Bounds on ground-state correlations in the infinite-U Hubbard model on a two-dimensional net with triangles, hexagons and four sites per cell at n = 1/4

Spin-½ electrons move on an infinite two-dimensional lattice with sites A, B, C and D in each cell, and the operators c are projected so that no site is doubly occupied. Each cell's bonds, with the far end's cell offset in brackets, are of three types:
  α: A–C, A–D, B–C, B–D
  β: C–D
  γ: C–D(1,0), C–D(0,1)
Coordination numbers are 2 for A and B, and 5 for C and D.

  H = −Σ_bonds t T_ij,

with T_ij = Σ_σ (c†_iσ c_jσ + h.c.) and n_i = n_i↑ + n_i↓. Here t = 1. There are n = 1/4 electrons per site, or 1 per cell, and e is the ground-state energy per site. What can be proved about ⟨S(A00)·S(C00)⟩ and ⟨n(C00)⟩, with S_i the spin at i, and about other local means, in any ground state averaged over the translations and point symmetries of H? Sites are named by position, so B10 is site B of cell (1,0).

Bounds and proved ranges are rounded outwards (lower ends down, upper ends up), and a tiny safety margin can shift even round values. Percentages and ratios come from the printed numbers.

Averaging also over spin rotations changes none of the means bounded here. The state's expectation values (moments) have the given density, and obey four more kinds of constraint. Minimizing and maximizing a mean over all symmetric moments that do so is a semidefinite program, whose dual certifies the range.

Positivity: ⟨O†O⟩ ≥ 0 for every O on one bond, and for all linear combinations of the following. Operators are taken from windows: those of radius 0 to 3, counted in bonds, around the site A00 hold 1, 3, 8 and 24 sites. The largest supplies c_i. That of radius 2 supplies S_i; n_i; c†_i c_j; c_i c_j; ñ_i c_j; S_i c_j; S_i S_j; S_i c_l. Here a pair i, j is a bond; l is two bonds from i; ñ_i = n_i − 2/3. Adjoints and all spin components are included. Positivity is also imposed for all O on the sites A00 B00 C00 D00 D01. These involve 695 moments and give e ≥ −0.7528.

Energy: a ground state lies below every trial state. Uncorrelated sites, filled at random, have energy 0. A Fermi sea with one fixed spin direction on each site (a net spin of 0.12 per site) gives e ≤ −0.6989. Separate strips holding 13/14 of the bonds, in matrix-product states of bond dimension 50, give e ≤ −0.6914. So the moments' energy is held below −0.6989.

Stationarity: ⟨[H, O]⟩ = 0 for every number-conserving O. A search among O of low degree gave eight independent equations with no new moments, raising the bound to −0.7524. An example follows. We write S_ij = ½ c†_i σ c_j + h.c. (σ being the Pauli matrices).
O = Σ_σ c†_iσ c_jσ − h.c., with i = C00, j = A00, gives after merging equivalent terms
  −2⟨n(A00)⟩ + 2⟨n(C00)⟩ − ⟨T(A00,B00)⟩ − ⟨T(A00,C00)⟩ + ⟨T(C00,D00)⟩ − 2⟨T(A00,D01)⟩ + 0.5⟨n(C00) T(A00,B00)⟩ − 2⟨S(C00)·S(A00,B00)⟩ − 0.5⟨n(A00) T(C00,D00)⟩ + 0.5⟨n(C00) T(A00,D00)⟩ + 2⟨S(A00)·S(C00,D00)⟩ − 2⟨S(C00)·S(A00,D00)⟩ + ⟨n(C00) T(A00,D01)⟩ − 4⟨S(C00)·S(A00,D01)⟩ = 0.
Without stationarity, the moments found at the lowest and highest ⟨S(A00)·S(C00)⟩ make it −0.12 and −0.12.

Stability: the state is a ground state of H − μN for some chemical potential μ, so ⟨O†[H − μN, O]⟩ ≥ 0. This is imposed for linear combinations of one-site operators from the window of radius 2. Since μ is unknown, they have to conserve N. For Hermitian O it is the sum rule ⟨[O, [H, O]]⟩ ≥ 0:
  O = n(A00) gives 2⟨T(A00,C00)⟩ ≥ 0.

The table has the proved ranges as constraints are added, and then as some are weakened again.
constraints | ⟨S(A00)·S(C00)⟩ | ⟨n(C00)⟩ | seconds
single bonds and energy | −0.0904 to 0.0302 | 0.156 to 0.501 | <0.1
positivity and energy | −0.0323 to 0.0086 | 0.239 to 0.440 | 6
+ stationarity | −0.0273 to 0.0078 | 0.309 to 0.390 | 5
+ stability | −0.0273 to 0.0078 | 0.309 to 0.390 | 5
no energy ceiling | −0.1251 to 0.0626 | 0.000 to 0.465 | 4
no energy ceiling and no stability | −0.1251 to 0.0626 | 0.000 to 0.501 | 4
For ⟨S(A00)·S(C00)⟩, stationarity narrows the range by 14%. With no ceiling it is 5.3 times as wide. For ⟨n(C00)⟩, stationarity narrows the range by 60%. With no ceiling it is 5.7 times as wide, and there stability cuts 7.2% of the range.

With all constraints, the proved ranges are these, beside uncertified values.
mean | bonds apart | proved range | best trial state
⟨n(C00)⟩ | 0 | 0.309 to 0.390 | 0.333
⟨n(A00)⟩ | 0 | 0.110 to 0.191 | 0.167
⟨T(C00,D01)⟩ | 1 | 0.143 to 0.560 | 0.239
⟨T(A00,C00)⟩ | 1 | 0.336 to 0.471 | 0.441
⟨T(C00,D00)⟩ | 1 | 0.301 to 0.635 | 0.555
⟨T(A00,B00)⟩ | 2 | 0.126 to 0.374 | 0.334
⟨T(A00,D01)⟩ | 2 | 0.030 to 0.288 | 0.055
⟨S(A00)·S(C00)⟩ | 1 | −0.0273 to 0.0078 | 0.0018
⟨S(C00)·S(D01)⟩ | 1 | −0.091 to 0.039 | 0.024
⟨S(C00)·S(D00)⟩ | 1 | −0.088 to 0.033 | 0.008
⟨S(D00)·S(D01)⟩ | 2 | −0.119 to 0.051 | 0.028
⟨S(A00)·S(B00)⟩ | 2 | −0.042 to 0.013 | 0.000
⟨n(C00) n(D01)⟩ | 1 | 0.023 to 0.167 | 0.097
⟨n(C00) n(D00)⟩ | 1 | 0.005 to 0.150 | 0.034
⟨n(A00) n(C00)⟩ | 1 | 0.001 to 0.045 | 0.007
⟨n(D01) n(D10)⟩ | 2 | 0.000 to 0.322 | 0.111

The sign of the spin correlation is left open for ⟨S(A00)·S(C00)⟩, ⟨S(C00)·S(D01)⟩, ⟨S(C00)·S(D00)⟩, ⟨S(D00)·S(D01)⟩ and ⟨S(A00)·S(B00)⟩. The ranges prove, for instance, ⟨n(C00)⟩ > ⟨n(A00)⟩. The energy itself is known to 7.7% of the 0.6989 gained over the uncorrelated sites: −0.7524 ≤ e ≤ −0.6989.